A gap from dropping squares of the density: one Si–F σ bond and two unpaired electrons of SiF⁻ at 1.80 Å

SiF⁻, with its nuclei 1.80 Å apart along z. We keep 4 electrons in 4 localized ROHF/cc-pVDZ orbitals of the triplet, and freeze the other 20. Filled in the mean field: 1 = σ(Si–F). Half filled: 2 = px(Si), 3 = py(Si). Empty: 4 = σ*(Si–F).
H = Σ h_pq E_pq + ½ Σ (pq|rs) (E_pq E_rs − δ_qr E_ps), where E_pq = a†_p↑ a_q↑ + a†_p↓ a_q↓. It is defined by these rounded integrals, in millihartree, with h_pq = h_qp and (pq|rs) = (qp|rs) = (rs|pq). Any others are small, and are set to zero.
h11 = −2296, h22 = −873, h33 = −873, h44 = −969, h14 = 154
(11|11) = 946, (11|22) = 284, (11|33) = 284, (11|44) = 473, (22|22) = 335, (22|33) = 298, (22|44) = 309, (33|33) = 335, (33|44) = 309, (44|44) = 384
(12|12) = 3, (13|13) = 3, (14|14) = 97, (23|23) = 19, (24|24) = 19, (34|34) = 19
(11|14) = −188, (22|14) = 18, (33|14) = 18, (44|14) = −24
(12|24) = 4, (13|34) = 4

The aim is a proved window on the lowest triplet level of one symmetry, with a gap that comes from an operator below H whose levels can be written down. The exact low levels and their states were computed first, by diagonalization. No proof relies on them, but they were used to pose the problem, and help to choose the symmetry, where to start and when to stop. A ket such as |uudu⟩ is the normalized, spin-adapted configuration with those occupations n1, n2, …, where u and d are single electrons that raise and lower the running spin by ½ (Condon–Shortley phases, creators in orbital order). Numbers are shown rounded, so 0.00 need not be exactly zero, and bounds are rounded outwards. Any number whose inputs aren't all shown comes from unrounded values, and a list of the lowest or largest may stop within a tie.

Setting up
Every term of H conserves the parity of n2 and of n3. E₁ ≤ E₂ ≤ … are the levels of H on the 5 triplet configurations of 4 electrons with n2 odd and n3 odd.
Measure energies from ⟨2uu0|H|2uu0⟩ = 2h11 + h22 + h33 + (11|11) + 2(11|22) + 2(11|33) + (22|33) − (12|12) − (13|13) − (23|23) = −2·2296 − 873 − 873 + 946 + 2·284 + 2·284 + 298 − 3 − 3 − 19 = −3983. The mean field of |2uu0⟩, F_pq = h_pq + Σ_r n_r [(pq|rr) − ½(pr|rq)], has F11 = −785, F22 = 148, F33 = 148 and F44 = 479, with the rest at most 2 in size.
The lowest diagonal energies:
  |2uu0⟩ at 0
  ⟨uudu|H|uudu⟩ = F44 − F11 − (11|44) − ½(12|12) + (13|13) + (1/6)(14|14) + 1.5(23|23) − ⅓(24|24) + (1/6)(34|34) = 479 + 785 − 473 − ½·3 + 3 + (1/6)·97 + 1.5·19 − ⅓·19 + (1/6)·19 = 834 (σ → σ*)
  ⟨uduu|H|uduu⟩ = F44 − F11 − (11|44) + 1.5(12|12) + ½(14|14) + ½(23|23) − ½(34|34) = 479 + 785 − 473 + 1.5·3 + ½·97 + ½·19 − ½·19 = 844
  ⟨uuud|H|uuud⟩ = F44 − F11 − (11|44) − ½(12|12) − ½(13|13) + (4/3)(14|14) + (5/6)(24|24) + (5/6)(34|34) = 479 + 785 − 473 − ½·3 − ½·3 + (4/3)·97 + (5/6)·19 + (5/6)·19 = 949

A trial state for E₁
Let ψ be the normalized lowest state in a trial space of selected configurations, with the mean μ (an upper bound), the residual r = (H − μ)ψ and the variance σ² = |r|². Select |2uu0⟩. Then μ = 0.0 and σ² = 9481. Adding a configuration f, with residual r and Δ = H_ff − μ, should lower μ by the second-order gain √(Δ²/4 + r²) − Δ/2 ≈ r²/Δ. Each addition cancels its share of σ², but brings new residuals.
Candidates to add:
  |0uu2⟩ (σ² → σ*²): r = 97, Δ = 2160, gain 4.3, share 99.2%
Add it. Then μ = −4.3 and σ² = 241. If the first level is E and the second is at least β > μ, then ⟨(H − E)(H − β)⟩ ≥ 0 gives Temple's bound E ≥ μ − σ²/(β − μ), whose last term is the loss.

Dropping every square
For any occupations ν, put ρ_pp = n_p − ν_p and, for p < q, ρ_pq = E_pq + E_qp. With a and b running over these pairs, H = c + Σ u_a ρ_a + W, where W = ½ Σ (a|b) ρ_a ρ_b and u_pq = h_pq + Σ_r [ν_r (pq|rr) − ½(pr|rq)]. Any part of W with a positive definite matrix is a sum of squares and can be dropped, as in Onsager's argument.
Take ν from |2uu0⟩, so that u_pq = F_pq + ½ Σ_r (ν_r − 1)(pr|rq):
  u11 = −785 + ½(946 − 97) = −360.5
  u22 = 148 + ½(3 − 19) = 140
  u33 = 148 + ½(3 − 19) = 140
  u44 = 479 + ½(97 − 384) = 335.5
  u14 = −2 + ½(−188 + 24) = −84
There W has the mean ½ Σ (pq|pq)⟨ρ_pq²⟩ = ½·3 + ½·3 + 97 + ½·19 + ½·19 = 119, so c = −119. The matrix (a|b) is positive definite, by an exact check, so W ≥ 0. That leaves the one-electron operator 322 + Σ u_pq E_pq. Rotating the orbitals within each symmetry to diagonalize u turns its diagonal into −370.5, 140.0, 140.0 and 345.5. The lowest fillings in this sector:
  2110, one triplet: 322 − 2·370.5 + 140.0 + 140.0 = −139.0
  1111, three triplets: −139.0 + 370.5 + 345.5 = 577.0
  0112, one triplet: −139.0 + 2·370.5 + 2·345.5 = 1293.0
So E₁ ≥ −139 and E₂ ≥ 577. With β = 577, E₁ ≥ −4.347 − 241/581 = −4.77.

Keeping the Coulomb terms
For a diagonal bound, keep back C = ½κ Σ (pp|qq) ρ_pp ρ_qq − ½η Σ ρ_pp² from W, and borrow ½ε ρ_pq² for each p < q, with ε large enough that the rest is positive definite given Σ ρ_pp = 0. Since ρ_pq is at most m = 2 − |n_p + n_q − 2| in size, H is at least the diagonal B = c + Σ u_pp ρ_pp + C − Σ |u_pq| m − ½ε Σ m². Scan 21 pairs of κ and η. With β for level 2 of B, these rows have the best pair and some others:
  κ = 0 and η = 0: ε = 0, β = 409
  κ = 0.5 and η = 20: ε = 23, β = 209
  κ = 0.5 and η = 40: ε = 12, β = 321
  κ = 0.5 and η = 80: ε = 0, β = 425
  κ = 0.5 and η = 160: ε = 0, β = 345
  κ = 0.8 and η = 80: ε = 71, β = −369
  κ = 1 and η = 80: ε = 263.5, β = −2641
With κ = 0.5 and η = 80, an exact check allows ε = 0, and B is lowest in this sector for these occupations:
  2110, one triplet: −119 + 0 + 0 − 168 + 0 = −287
  1111, three triplets: −119 + 696 + 16 − 168 + 0 = 425
  0112, one triplet: −119 + 1392 + 64 − 168 + 0 = 1169
So E₁ ≥ −287 and E₂ ≥ 425. With β = 425, E₁ ≥ −4.347 − 241/429 = −4.91.
Keeping squares within bonds was also tried, and gives β = 98 (computed), so it isn't used.

Improving the trial state for E₁
Candidates to add:
  |uuud⟩: r = −0.0448·182 + 0.999·2.3 = −5.86, Δ = 953, gain 0.036, share 14%
  |uudu⟩: r = −0.999·4.08 − 0.0448·69.4 = −7.19, Δ = 838, gain 0.062, share 21%
  |uduu⟩: r = −0.999·7.07 − 0.0448·120 = −12.4, Δ = 848, gain 0.18, share 64%
Add |uudu⟩ and |uduu⟩, the best two of these for the window. Then μ = −4.5918 and σ² = 23.1. So E₁ ≥ −4.59176 − 23.1/582 = −4.6315.

Result
So E₁ lies in [−4.6315, −4.5917], a window of 0.0398. Diagonalization gives E₁ = −4.61651 and E₂ = 809 (computed).
Temple's loss with each β, for the states with σ² = 241 and 23.1:
  no squares kept, β = 577: 0.41 and 0.040
  Coulomb terms, β = 425: 0.56 and 0.054
  the exact E₂, β = 809: 0.30 and 0.028

A second case: one Si–F σ bond and two unpaired electrons of SiF⁻ at 1.56 Å

SiF⁻, with its nuclei 1.56 Å apart along z. We keep 4 electrons in 4 atom-centred combinations of ROHF/cc-pVDZ orbitals of the triplet, and freeze the other 20. They are 1 = sp(Si→F), 2 = sp(F→Si), 3 = px(Si), 4 = py(Si).
Now H has these integrals:
h11 = −1076, h22 = −2530, h33 = −885, h44 = −885, h12 = −501
(11|11) = 389, (11|22) = 421, (11|33) = 314, (11|44) = 314, (22|22) = 1131, (22|33) = 297, (22|44) = 297, (33|33) = 330, (33|44) = 293, (44|44) = 330
(12|12) = 16, (13|13) = 18, (14|14) = 18, (23|23) = 5, (24|24) = 5, (34|34) = 18
(11|12) = 28, (22|12) = 38, (33|12) = 6, (44|12) = 6
(13|23) = −4, (14|24) = −4

The aim is a proved window on the lowest triplet level of one symmetry, with a gap that comes from an operator below H whose levels can be written down. Again the exact levels and states were used to pose the problem, and help to choose the symmetry, where to start and when to stop.

Setting up
Every term of H conserves the parity of n3 and of n4. E₁ ≤ E₂ ≤ … are the levels of H on the 5 triplet configurations of 4 electrons with n3 odd and n4 odd.
Measure energies from ⟨02uu|H|02uu⟩ = 2h22 + h33 + h44 + (22|22) + 2(22|33) + 2(22|44) + (33|44) − (23|23) − (24|24) − (34|34) = −2·2530 − 885 − 885 + 1131 + 2·297 + 2·297 + 293 − 5 − 5 − 18 = −4246. The mean field of |02uu⟩ has F11 = 360, F22 = −810, F33 = 153, F44 = 153 and F12 = −447.
The diagonal energies:
  |02uu⟩ at 0
  ⟨uudu|H|uudu⟩ = F11 − F22 − (11|22) + (13|13) − ⅓(14|14) + (23|23) − ⅓(24|24) + ⅔(34|34) = 360 + 810 − 421 + 18 − ⅓·18 + 5 − ⅓·5 + ⅔·18 = 776.3 (sp(F→Si) → sp(Si→F))
  ⟨uuud|H|uuud⟩ = F11 − F22 − (11|22) − ½(13|13) + (5/6)(14|14) − ½(23|23) + (5/6)(24|24) + (4/3)(34|34) = 360 + 810 − 421 − ½·18 + (5/6)·18 − ½·5 + (5/6)·5 + (4/3)·18 = 780.7
  ⟨uduu|H|uduu⟩ = F11 − F22 − (11|22) + 2(12|12) = 360 + 810 − 421 + 2·16 = 781
  |20uu⟩ at 2208

A trial state for E₁
Select |02uu⟩. Then μ = 0.0 and σ² = 399940.
Candidates to add:
  |uduu⟩: r = −632.15, Δ = 781, gain 352.5, share 99.92%
Add it. Then μ = −352.5 and σ² = 90500.

Dropping every square
Take ν from |02uu⟩, so that u_pq = F_pq + ½ Σ_r (ν_r − 1)(pr|rq):
  u11 = 360 + ½(−389 + 16) = 173.5
  u22 = −810 + ½(−16 + 1131) = −252.5
  u33 = 153 + ½(−18 + 5) = 146.5
  u44 = 153 + ½(−18 + 5) = 146.5
  u12 = −442
There W has the mean ½ Σ (pq|pq)⟨ρ_pq²⟩ = 16 + ½·18 + ½·18 + ½·5 + ½·5 = 39, so c = −39. The matrix (a|b) is positive definite, by an exact check, so W ≥ 0. That leaves the one-electron operator 173 + Σ u_pq E_pq. Rotating the orbitals within each symmetry to diagonalize u turns its diagonal into 451.1, −530.1, 146.5 and 146.5. The lowest fillings in this sector:
  0211, one triplet: 173 − 2·530.15 + 146.5 + 146.5 = −594.3
  1111, three triplets: −594.3 + 451.15 + 530.15 = 387.0
  2011, one triplet: −594.3 + 2·451.15 + 2·530.15 = 1368.3
So E₁ ≥ −595 and E₂ ≥ 387. With β = 387, E₁ ≥ −352.5 − 90500/739.5 = −475.

Keeping the Coulomb terms
Scan 21 pairs of κ and η. With β for level 2 of B, these rows have the best pair and some others:
  κ = 0 and η = 0: ε = 0, β = −497
  κ = 0.5 and η = 80: ε = 0, β = −407.5
  κ = 0.8 and η = 80: ε = 0, β = −306
  κ = 1 and η = 20: ε = 23, β = −454
  κ = 1 and η = 40: ε = 3.5, β = −240
  κ = 1 and η = 80: ε = 0, β = −238
  κ = 1 and η = 160: ε = 0, β = −318
With κ = 1 and η = 80, an exact check allows ε = 0, and B is lowest in this sector for these occupations:
  0211, one triplet: −39 + 0 + 0 − 884 + 0 = −923
  1111, three triplets: −39 + 426 + 259 − 884 + 0 = −238
  2011, one triplet: −39 + 852 + 1036 − 884 + 0 = 965
So E₁ ≥ −923 and E₂ ≥ −238. With β = −238, E₁ ≥ −352.5 − 90490/114.5 = −1143.
Keeping squares within bonds was also tried, and gives β = −258 (computed), so it isn't used.

Improving the trial state for E₁
Candidates to add:
  |20uu⟩ (sp(F→Si)² → sp(Si→F)²): r = −0.48706·646.3 + 0.8734·16 = −300.81, Δ = 2561, gain 35, share 99.996%
Add it. Then μ = −390.5018 and σ² = 15.1. So E₁ ≥ −390.5018 − 15.1/778 = −390.5213.

Result
So E₁ lies in [−390.5213, −390.5018], a window of 0.0195. Diagonalization gives E₁ = −390.51483 and E₂ = 769 (computed).
Temple's loss with each β, for the states with σ² = 90500 and 15.1:
  no squares kept, β = 387: 120 and 0.019
  Coulomb terms, β = −238: 790 and 0.099
  the exact E₂, β = 769: 81 and 0.013